Temple and Schur bounds for Fe₅ as a sulfide-bridged cubane with a dangling site

Sites 1, 2, 3 are Fe²⁺ (s = 2); sites 4, 5 are Fe³⁺ (s = 5/2). H = Σ J Sᵢ·Sⱼ over 7 bonds (model values, cm⁻¹):
J = 400 on 4–5
J = 250 on 1–4, 2–4, 3–4
J = 50 on 1–2, 1–3, 2–3
Bound E(S), the lowest energy of total spin S, and find the ground state's spin.

Bounds are rounded outwards (lower ones down, upper ones up), and the squared elements w and the terms of Schur's sum are rounded up. Errors and differences come from the printed numbers.

With S(…) summing spins, H is H₀ = 50 S₁·S₃ + 50 S(1,3)·S₂ + 250 S(1,2,3,5)·S₄ plus V = 150 S₄·S₅. If S(1,3), S(1,2,3) and S(1,2,3,5) have spins a, b and c, H₀ has Kambe's levels ε = 25 b(b+1) − 125 c(c+1) + 125 S(S+1) − 1543.75. Also 150 S₄·S₅ ≥ −150×(5/2)×(5/2 + 1) = −1312.5.

By Weyl, a sector's nth level is at least its nth ε − 1312.5; ρ is this bound for n = 2. Its first Kambe state has ⟨H⟩ = η ≥ E, where each bond of V adds J × projection factors × the dot product of the groups it joins. V's squared elements w to other states follow from 6j symbols, and only nonzero ones are listed. Temple gives E ≥ η − Σw/(ρ − η) if η < ρ. The Schur complement gives E ≥ L if L < ρ and Σ w/(ε − 1312.5 − L) ≤ η − L.

S = 6, 53 multiplets: (a, b, c) = (4, 6, 17/2) at ε = −5337.5, (3, 5, 15/2) at −3512.5, (4, 5, 15/2) at −3512.5, (4, 6, 15/2) at −3212.5, …
  η = −5337.5 + 150×(5/17)×(−95/4), between −6385.3 and −6385.29, and ρ = −4825.
  To (4, 6, 15/2) at −3212.5: w = 150²×2025/578 < 78828
  Temple: E ≥ −6385.3 − 78828/1560.29 ≥ −6435.9.
  Schur: L = −6426.8 works, as 78828/1901.8 ≤ 41.45 ≤ 41.5.

S = 5, 70 multiplets: (a, b, c) = (3, 5, 15/2) at ε = −5012.5, (4, 5, 15/2) at −5012.5, (4, 6, 15/2) at −4712.5, (2, 4, 13/2) at −3387.5, …
  η = −5012.5 + 150×(1/3)×(−85/4) = −6075. The lowest ε is degenerate, so Weyl's E ≥ −6325 stands.

Diagonalization certifies −6415.565 ≤ E(6) ≤ −6415.564. Errors from that upper end, relative to η − E ≈ −6385.29 + 6415.564 = 30.274, with Schur and Ritz keeping the lowest Kambe states exactly:
  Weyl: ≥ −6650 (774%)
  Temple: ≥ −6435.9 (67%)
  1 to 3 states: ≥ −6426.8 (37%), ≤ −6385.29 (100%)
  7 to 9 states: ≥ −6415.74 (0.58%), ≤ −6414.98 (1.9%)
  17 states: ≥ −6415.566 (<0.01%), ≤ −6415.556 (0.026%)
Second-order perturbation theory, −6385.29 − 78828/2125 ≈ −6422.4, is too low by 23% of η − E.

For other spins Weyl gives E(4) ≥ −5950 from (2, 4, 13/2), E(3) ≥ −5525 from (1, 3, 11/2), E(2) ≥ −5050 from (0, 2, 9/2), and no less for the rest. So S = 6 is lowest, by between −6325 + 6415.564 = 90.564 and −6075 + 6415.565 = 340.565 cm⁻¹.